A moment hierarchy for spins 1 on a polyhedron of 6 triangles, 6 pentagons and 8 hexagons

All 30 sites have spin s = 1. H = Σ J Sᵢ·Sⱼ over 48 bonds:
J = 1 on the path 1–2–…–30, 1–3, 1–13, 2–11, 3–5, 4–15, 6–10, 6–16, 7–19, 8–19, 9–30, 12–29, 13–25, 14–23, 17–22, 18–20, 21–27, 21–30, 24–26, 26–28
It has 2.1×10¹⁴ states and 6 site symmetries. Enclose its ground-state energy E₀.

Bounds are rounded outwards (lower ones down, upper ones up). Gaps and percentages come from the printed bounds.

Luttinger–Tisza. As a matrix, J + diag(μ) ⪰ 0 for μ = 1.51 on {1,5,7,20,25,27}, 1.54 on {2,4,8,18,24,28}, 3.08 on {3,19,26}, 3.81 on {6,13,21}, 2.86 on {9,11,15,17,23,29} and 2.89 on {10,12,14,16,22,30}. Then H + ½Σ μSᵢ² is a sum of squares, and E₀ ≥ −½Σ μ s(s+1) = −½(6×1.51×2 + 6×1.54×2 + 3×3.08×2 + 3×3.81×2 + 6×2.86×2 + 6×2.89×2) ≥ −73.470. With s² instead, unentangled states have ⟨H⟩ ≥ −36.735.

Or split H into solvable pieces and their symmetry images, and add up the minima. S(A) sums the spins on the sites A:
  S₆·S(5,7,10,16) ≥ −1×(4 + 1) = −5; likewise S₁₃·S(1,12,14,25) and S₂₁·S(20,22,27,30)
  S₉·S(8,10,30) ≥ −1×(3 + 1) = −4 [6 images]
  0.5 S(1,2,3)² ≥ 0; likewise S(3,4,5)², S(7,8,19)², S(18,19,20)², S(24,25,26)² and S(26,27,28)²
Subtract the squares' s(s+1) terms, 9×2 = 18. So E₀ ≥ −3×5 − 6×4 − 18 = −57. Luttinger–Tisza's optimum would make S₆·S(5,7,10,16) ≈ −7.6, below its minimum.

Singlets on 1–2, 3–5, 4–15, 6–7, 8–19, 9–10, 11–12, 13–25, 14–23, 16–17, 18–20, 21–22, 24–26, 27–28, 29–30 give E₀ ≤ −15×2 = −30.

Matrix-product states of spin 0 keeping 10, 30, 100 and 300 multiplets (79 s) certify E₀ ≤ −44.750, −46.097, −46.558 and −46.675. From below, minimize ⟨H⟩ over moments that obey ⟨O†O⟩ ≥ 0 for O in a growing span of operators, and two commutator conditions that any ground state meets. Quadratics are Sᵢ·Sⱼ, Sᵢ×Sⱼ and the symmetric traceless tensors SᵢᵃSⱼᵇ (also with i = j). Gaps are relative to the best trial energy, −46.675:
  the identity and the 30 spins, which is Luttinger–Tisza with the best μ (80 moments, <0.1 s): E₀ ≥ −73.346, gap 57%
  + quadratics on the 48 bonds (941 moments, 0.7 s): E₀ ≥ −50.550, gap 8.3%
  + ⟨[H, Sᵢ·Sⱼ×Sₖ]⟩ = 0 on connected sites, where it needs no new moments (941 moments, 0.8 s): no gain at this precision
  + ⟨[O†, [H, O]]⟩ ≥ 0 on bonds (953 moments, 2 s): E₀ ≥ −50.523, gap 8.2%
So −1.6841 ≤ E₀/30 ≤ −1.5558. Entanglement gains at least −36.735 + 46.675 = 9.94, and the enclosure's width, 3.848, is 39% of that.

The quadratics gain 22.796 in reaching −50.550. That bound falls to −53.625 (13% of the gain lost) without Sᵢ·Sⱼ, falls to −67.967 (76% of the gain lost) without Sᵢ×Sⱼ and barely changes without the tensors.

Uncertified mean ⟨Sᵢ·Sⱼ⟩ in the last relaxation (trial state in brackets), for 60 of the 435 pairs:
  distance 1: −0.624 (−1.056) on 6 pairs like 1–2, −0.876 (−0.629) on 6 pairs like 1–3, −1.228 (−0.957) on 6 pairs like 1–13, −0.851 (−0.648) on 6 pairs like 2–3, −1.312 (−1.014) on 6 pairs like 2–11, −1.098 (−1.072) on 6 pairs like 6–10, −1.177 (−1.149) on 6 pairs like 9–10
  distance 2: 0.698 (0.349) on 6 pairs like 1–4
  distance 3: −0.277 (−0.151) on 6 pairs like 1–6
  distance 4: 0.216 (0.048) on 6 pairs like 1–7
The pieces' gap of 22% arises as the trial state's unrounded correlations give S₆·S(5,7,10,16) ≈ −4.06 against −5, S₉·S(8,10,30) ≈ −3.42 against −4 and 0.5 S(1,2,3)² ≈ 0.67 against 0.

With ⟨H⟩ at most the trial energy, quadratics and commutators certify that in any ground state ⟨Sᵢ·Sⱼ⟩, averaged over the 6 pairs like 1–3, is in [−1.523, 0.483], which leaves its sign open. Likewise S(S+1) ≤ 126.1, so the total spin is at most 10.